Counting the levels of BBe⁸⁺ under −2 at R = 8

An electron in ℝ³ has H = −½Δ − 5/r_A − 4/r_B in atomic units, with A and B fixed 8 apart. How many states, not counting spin, lie below E = −2?

Intervals for energies are rounded outwards (lower ends down, upper ends up). The percentage comes from the printed numbers.

The united atom, of charge 9, has n < 9/2 there, or 1 + 4 + 9 + 16 = 30 states. Separate atoms, each shifted by the other charge over R, have 1 + 4 = 5 on A under −3/2 and 1 + 4 = 5 on B under −11/8. The classical phase space holds 12.9. None of this is a proof.

With ξ = (r_A+r_B)/8, η = (r_B−r_A)/8 and axial angular momentum ±m, 2r_Ar_B(H + 2) splits into
X = −∂(ξ²−1)∂ + m²/(ξ²−1) + 64(ξ²−1) − 72ξ and Y = −∂(1−η²)∂ + m²/(1−η²) + 64(1−η²) − 8η.
Its positive prefactor keeps the number of negative directions, so each pair of eigenvalues with αᵢ + βⱼ < 0 is one level under −2, whose united-atom name has l = j+m and n = i+l+1. On Laguerre and Legendre series X and Y are diagonal plus squares. Dropping all squares gives αᵢ ≥ 16(2i+m+1) − m²/4 − 87.75 and βⱼ ≥ l(l+1) − 8. Keeping the squares among the first N and L coefficients raises these floors, and setting the other coefficients to zero gives ceilings. That brackets the number of levels at each m:
N | L | m=0 | m=1 | m≥2 | states | time
0 | 0 | 0–20 | 0–12 | 0–10 | 0–64 | 1 ms
2 | 3 | 5–17 | 2–8 | 0–5 | 9–43 | 4 ms
3 | 5 | 6–12 | 2–5 | 0–1 | 10–24 | 4 ms
4 | 7 | 6–9 | 2–3 | 0 | 10–15 | 4 ms
5 | 9 | 7 | 2 | 0 | 11 | 5 ms

Here are the eigenvalues, each certified to a unit in its last place, and the last β with which each α has a negative sum. All of them grow with m, so the first empty m ends the list.
m = 0: α = −60.0, −32.8, −1.3, …; β = 7.5, 22.4, 36.1, 48.4, 58.6, 67.1, …. −60.0 pairs up to 58.6 (1sσ to 5gσ); −32.8 pairs up to 22.4 (2sσ, 3pσ).
m = 1: α = −47.6, −18.1, …; β = 22.9, 36.7, 49.0, …. −47.6 pairs up to 36.7 (2pπ, 3dπ).
m = 2: α = −35.0, …; β = 38.3, …. No sum is negative.
That makes exactly 7 + 2×(2) = 11 states.

Compared with the united atom, 5gσ has sunk below −2 while 3sσ, 3pπ, 3dδ, 4sσ, 4pσ, 4pπ, 4dσ, 4dπ, 4dδ, 4fπ, 4fδ and 4fφ have risen above −2. The last level in is 5gσ, in [−2.051, −2.050], and the first out is 4fπ, in [−1.949, −1.948]. Phase space was 17% too high.

At R = 4, X's last terms become 16(ξ²−1) − 36ξ, and Y's 16(1−η²) − 4η.
m = 0: α = −32.60, −21.01, −4.95, 14.38, …; β = 3.48, 10.26, 15.44, 20.77, 28.42, 38.28, …. −32.60 pairs up to 28.42 (1sσ to 5gσ); −21.01 pairs up to 20.77 (2sσ to 5fσ); −4.95 pairs up to 3.48 (3sσ).
m = 1: α = −28.3, −14.0, 3.9, …; β = 10.8, 16.1, 21.2, 28.7, …. −28.3 pairs up to 21.2 (2pπ to 4fπ); −14.0 pairs up to 10.8 (3pπ).
m = 2: α = −23.5, −7.0, …; β = 18.0, 22.7, 29.7, …. −23.5 pairs up to 22.7 (3dδ, 4fδ).
m = 3: α = −18.4, …; β = 25.5, …. No sum is negative.
That makes exactly 10 + 2×(4 + 2) = 22 states. From R = 8, the list gains 3dδ, 3pπ, 3sσ, 4fδ, 4fπ, 4dσ and 5fσ.

At R = 16, X's last terms become 256(ξ²−1) − 144ξ, and Y's 256(1−η²) − 16η.
m = 0: α = −115.7, −56.7, 6.6, …; β = 15.5, 46.5, 76.3, 105.1, 132.6, …. −115.7 pairs up to 105.1 (1sσ to 4fσ); −56.7 pairs up to 46.5 (2sσ, 3pσ).
m = 1: α = −87.3, −26.1, …; β = 47.0, 76.9, 105.6, …. −87.3 pairs up to 76.9 (2pπ, 3dπ).
m = 2: α = −58.7, …; β = 78.4, …. No sum is negative.
That makes exactly 6 + 2×(2) = 10 states. From R = 8, the list loses 5gσ.